Moment hierarchy for a compass-type model on the hexagonal pyrochlore lattice, K = (−1, −1)

Spins 1/2 with Pauli matrices σ = (X, Y, Z) sit on the infinite hexagonal pyrochlore lattice (corner-sharing tetrahedra on the sites of hexagonal diamond). Its 3D cell has eight sites (A1 to A6, B1, B2), and A5(−1,0,0) is A5 shifted by (−1,0,0) cells. Each cell's 24 bonds form two symmetry classes:
class 1, K₁ = −1: x-bonds A1–A2, A1–A3, A2–A3, A4–A5(−1,0,0), A4–A6(0,1,0), A5–A6(1,1,0); y-bonds A1–A2(1,0,0), A1–A3(1,1,0), A2–A3(0,1,0), A4–A5, A4–A6, A5–A6 (making sheets)
class 2, K₂ = −1: x-bonds A1–B2(1,0,1), A2–B2(0,0,1), A3–B2(0,−1,1), A4–B1, A5–B1, A6–B1; y-bonds A1–B1, A2–B1, A3–B1, A4–B2, A5–B2(1,0,0), A6–B2(0,−1,0) (making a connected net)
H = Σ K σᵞᵢσᵞⱼ counts each bond once. Here γ is the bond's own axis. Bound the ground-state energy per site, e.

Bounds and proved ranges are rounded outwards (lower ends down, upper ends up). Gaps and percentages come from the printed numbers.

Let k₁, k₂ be the means of ⟨σᵞσᵞ⟩ over each class. Then e = −1.5 k₁ − 1.5 k₂. A symmetry that permutes the bonds' axes permutes X, Y and Z with them, by a rotation that includes time reversal if the permutation is odd. Squares give a first bound. Products are symmetrized, so that anticommuting strings cancel, and a string outside H is bounded by ±1.
Call A1 site 0 and A2, A3, A2(1,0,0), A3(1,1,0), B2(1,0,1), B1 sites 1 to 6, with T₁ = X₀X₁+X₀X₂+Y₀Y₃+Y₀Y₄ and T₂ = X₀X₅+Y₀Y₆. For V = −3.5 + T₁ + 0.7 T₂,
  0 ≤ V² = 12.25 − 7T₁ − 4.9 T₂ + T₁² + 1.4 T₁T₂ + 0.49 T₂².
On average T₁ = 4k₁, T₂ = 2k₂, T₁² = 4 + 4k₁, T₁T₂ ≤ 4 and T₂² = 2, so −24k₁ − 9.8 k₂ ≥ −22.83.
Call B1 site 0 and A4, A5, A6, A1, A2, A3 sites 1 to 6, with T₁ = X₀X₁+X₀X₂+X₀X₃+Y₀Y₄+Y₀Y₅+Y₀Y₆. For V = −4.2 + T₁,
  0 ≤ V² = 17.64 − 8.4 T₁ + T₁².
On average T₁ = 6k₂ and T₁² ≤ 18, so −50.4 k₂ ≥ −35.64.
Multiplying by 0.0625 and 0.01761 and adding gives e ≥ −2.0545 + R, with the remainder R = 0.00005 k₂ (rounded away from zero). Since k₂ ≥ −1, R ≥ −0.00005. So e ≥ −2.0546.

Any state bounds e from above. These repeat a unit along the given cell vectors, perhaps with commuting or disjoint gates on top, so that interval arithmetic can evaluate them on the infinite lattice.
optimized unit | repeated by | e ≤
eight unentangled spins | (1,0,0) (0,1,0) (0,0,1) | −1.5 + 10⁻⁶
eight spins with 24 commuting gates exp(−iθSᶻSᶻ), one a bond, in local axes | (1,0,0) (0,1,0) (0,0,1) | −1.6358
one 16-site cluster | (1,2,0) (1,0,0) (0,0,1) | −1.5837
one 16-site and one 8-site cluster joined by five 4-site gates | (1,2,0) (1,1,−1) (1,−1,0) | −1.6397

The matrix ⟨P†Q⟩ over any list of operators is positive semidefinite in every state. A ground state averaged over symmetries keeps its energy, so entries can be equated under translations and 24 point operations, and many vanish or coincide by spin symmetries and time reversal. Optimizing over the remaining entries, or moments, is a semidefinite program, whose dual certificate is verified in interval arithmetic. Lists are centred on A1 and B1, with 1 included, and reach is the sum of an operator's sites' distances from the centre, in bonds. For example, with A1, A2, A2(1,0,0), B2(1,0,1) as sites 0 to 3, the matrix's real part includes
P \ Q | X₀ | X₁ | X₃ | iZ₀Y₂
X₀ | 1 | k₁ | k₂ | k₁
X₁ | k₁ | 1 | ⟨X₁X₃⟩ | 0
X₃ | k₂ | ⟨X₁X₃⟩ | 1 | 0
iZ₀Y₂ | k₁ | 0 | 0 | 1

rung | operators added (how many at each centre) | moments | e ≥ | relative gap to −1.6397 | uncertified k₁, k₂ | seconds
1 | X, Y, Z to reach 1 (21+21); H's own bond strings to reach 1 (6+6) | 9 | −2.0213 | 23% | 0.64, 0.71 | <0.1
2 | X, Y, Z to reach 2 (75+75); H's own bond strings to reach 4 (48+48) | 183 | −2.0110 | 23% | 0.64, 0.70 | 0.1
3 | other Pauli strings on bonds to reach 2 (96+96) | 332 | −1.7467 | 6.5% | 0.59, 0.57 | 0.3
4 | products of spins two steps apart to reach 2 (243+243) | 918 | −1.7318 | 5.6% | 0.59, 0.56 | 0.9
5 | three-spin products to reach 2 (405+405) | 918 | −1.7132 | 4.5% | 0.58, 0.56 | 1
6 | X, Y, Z to reach 3 (219+219); H's own bond strings to reach 5 (102+102); other Pauli strings on bonds to reach 4 (384+384); three-spin products to reach 3 (945+945) | 4298 | −1.6833 | 2.7% | 0.57, 0.55 | 26
Three-spin products live on connected triples.

Starting from rung 5's −1.7132, each group of operators is either dropped or extended by one shell, and the extensions' gains were used to choose rung 6:
operators | e ≥ if dropped | next reach (how many) | moments | e ≥ if extended
X, Y, Z | −1.7132 | 3 (219+219) | 1740 | −1.6998
H's own bond strings | −1.7183 | 5 (102+102) | 1586 | −1.7058
other Pauli strings on bonds | −1.7169 | 3 (240+240) | 1457 | −1.7017
products of spins two steps apart | −1.7278 | 3 (567+567) | 2349 | −1.7060
three-spin products | −1.7318 | 3 (945+945) | 1842 | −1.6920
Dropping three-spin products costs most, 0.0186 or 25% of that rung's gap. Of the extensions that were run, that of three-spin products gains most, 0.0212 or 29% of that rung's gap. Adding other Pauli strings on bonds gained 0.2643 at first, but only 0.0037 of that is lost by dropping them now.

Rung 6 raises the −2.0546 worked out above to −1.6833, with a separate certificate that isn't printed. So −1.6833 ≤ e ≤ −1.6397, which is 0.1397 to 0.1833 below the unentangled state's −1.5. Minimizing and maximizing a mean under rung 5 and e ≤ −1.6397 bounds it too.
symmetry-averaged mean | rung 6, uncertified | best trial state | proved range
k₁ | 0.569 | 0.553 | 0.504 to 0.610
k₂ | 0.553 | 0.540 | 0.483 to 0.589

At other values of K₂, rung 5 and a state with commuting gates, its repeating unit and angles chosen afresh for each row, give these bounds, beside the rung's uncertified means:
K₂ | e ≥ | e ≤ | relative gap | k₁ | k₂
−1.75 | −2.3513 | −2.2500 | 4.5% | 0.57 | 0.57
−1.5 | −2.1373 | −2.0437 | 4.6% | 0.57 | 0.57
−1.25 | −1.9245 | −1.8388 | 4.7% | 0.58 | 0.57
−0.75 | −1.5037 | −1.4356 | 4.7% | 0.59 | 0.56
−0.5 | −1.2975 | −1.2395 | 4.7% | 0.59 | 0.54
0 | −0.9460 | −0.8736 | 8.3% | 0.63 | 0.00